Free energy of a lattice gas with plaquette interactions

Each site of the infinite square lattice is empty (0) or occupied (1). Every 2×2 block has Boltzmann weight 2 with no particle or one particle; 1 with just an adjacent pair, three particles or four particles; and is otherwise forbidden. Bound κ = lim Z^(1/N), where Z sums these weights on a rectangle of N sites with free boundaries. The free energy per site is −kT ln κ.

Bounds are rounded outwards (lower ones down, upper ones up), and the gaps between them come from the printed numbers.

Let λₙ and μₙ be the growth factors of Z per row on an open strip and on a cylinder, with rows of n sites. Building Z column by column instead uses a matrix S that is symmetric, because the weights are mirror symmetric. Rayleigh's principle for S, with half of a strip as trial vector, gives κ^(n−m) ≥ λₙ/λₘ for odd m < n, and tr Sⁿ gives κⁿ ≤ μₙ for even n (Calkin–Wilf).

Each growth factor is the top eigenvalue of a transfer matrix T. Rows equivalent under spatial symmetry form one class. Entry (i, j) sums the weights of all rows of class j that can follow one of class i. Rows that are forbidden, or that nothing can follow, are left out.

Strip of 1, on 0, 1: T = [1 1; 1 1], so λ₁ = 2.
Strip of 2, on 00, 01, 11: T = [2 4 1; 2 1 1; 1 2 1] has the characteristic factor x³ − 4x² − 6x + 3, so λ₂ ≈ 5.0672.
Cylinder of 2, joined both ways round, on 00, 01, 11: T = [4 8 1; 4 1 1; 1 2 1] has the characteristic factor x³ − 6x² − 26x + 21, so μ₂ ≈ 8.7086.
Strip of 3, on 000, 001, 010, 011, 101, 111: T = [4 8 4 4 4 1; 4 6 0 2 2 1; 4 0 1 2 0 1; 2 2 1 2 0 1; 4 4 0 0 1 1; 1 2 1 2 1 1] maps (25, 17, 9, 8, 13, 7) to (363, 251, 132, 116, 188, 104), so 188/13 ≤ λ₃ ≤ 104/7. Numerically, λ₃ ≈ 14.618.
Cylinder of 3, on 000, 001, 011, 111: T = [8 24 12 1; 8 2 4 1; 4 4 1 1; 1 3 3 1] maps (46, 21, 13, 7) to (1035, 469, 288, 155), so 155/7 ≤ μ₃ ≤ 1035/46. Numerically, μ₃ ≈ 22.397.
Strip of 4, on 0000, 0001, 0010, 0011, 0101, 0110, 0111, 1001, 1011, 1111: T = [8 16 16 8 16 4 4 8 8 1; 8 12 8 8 4 0 2 4 6 1; 8 8 2 2 2 2 3 0 2 1; 4 8 2 2 2 2 3 4 2 1; 8 4 2 2 1 0 1 0 1 1; 4 0 4 4 0 1 2 0 0 1; 2 2 3 3 1 1 2 0 1 1; 8 8 0 8 0 0 0 2 4 1; 4 6 2 2 1 0 1 2 1 1; 1 2 2 2 2 1 2 1 2 1] maps (47, 32, 20, 17, 15, 9, 8, 21, 13, 7) to (1931, 1301, 811, 707, 621, 368, 329, 869, 539, 294), so 811/20 ≤ λ₄ ≤ 294/7. Numerically, λ₄ ≈ 41.006.
Cylinder of 4, on 0000, 0001, 0011, 0101, 0111, 1111: T = [16 64 32 32 16 1; 16 20 8 4 8 1; 8 8 10 0 4 1; 16 8 0 1 2 1; 4 8 4 1 2 1; 1 4 4 2 4 1] maps (169, 77, 38, 53, 24, 13) to (10941, 4965, 2457, 3434, 1558, 844), so 4965/77 ≤ μ₄ ≤ 844/13. Numerically, μ₄ ≈ 64.651.

Each eigenvalue lies between a Rayleigh quotient and the largest ratio (Tv)ᵢ/vᵢ of a positive vector (Collatz–Wielandt), and what follows uses those enclosures unrounded, or the exact values. The table skips some odd n, takes the best m, and gives the least gap so far in ln κ over the estimated entropy, Δ ≈ 0.438 per site.
n | m | κ ≥ | κ ≤ | gap/Δ | time
2 | 1 | 2.5336 | 2.9511 | 35% | <0.01 s
3 | 1 | 2.7034 | – | 20% | <0.01 s
4 | 3 | 2.8052 | 2.8356 | 2.5% | <0.01 s
5 | 3 | 2.8220 | – | 1.1% | <0.01 s
6 | 5 | 2.8260 | 2.8301 | 0.33% | <0.01 s
8 | 7 | 2.82912 | 2.82971 | 0.048% | <0.01 s
10 | 9 | 2.829585 | 2.829671 | 0.0069% | 0.01 s
12 | 11 | 2.829654 | 2.829667 | 0.0010% | 0.04 s
14 | 13 | 2.8296646 | 2.8296666 | 0.00016% | 0.2 s
16 | 15 | 2.82966619 | 2.82966648 | 2.3×10⁻⁵% | 0.8 s

Parity matters here: λ₃/λ₂ = 2.885 exceeds κ and μ₃^(1/3) = 2.819 is below κ. The trial vector may also weight the states 0, 1 along each side of the strip: (2, 1) lifts √(λ₃/λ₁) from 2.7034 to 2.8282, and (2, 1) lifts √(λ₅/λ₃) from 2.8220277 to 2.8296587.

Altogether 1.040158750 ≤ ln κ ≤ 1.040158854. With all weights raised to the powers 1 ∓ 0.001, μ₁₆ gives κ ≤ 2.82796237 and κ ≤ 2.83137210. As ln κ is convex in that power, chords to κ ≥ 2.82966619 bound its slope, the mean log weight per site: 0.60230 ≤ ⟨ln w⟩ ≤ 0.60269. So the entropy has 0.43746 ≤ ln κ − ⟨ln w⟩ ≤ 0.43786.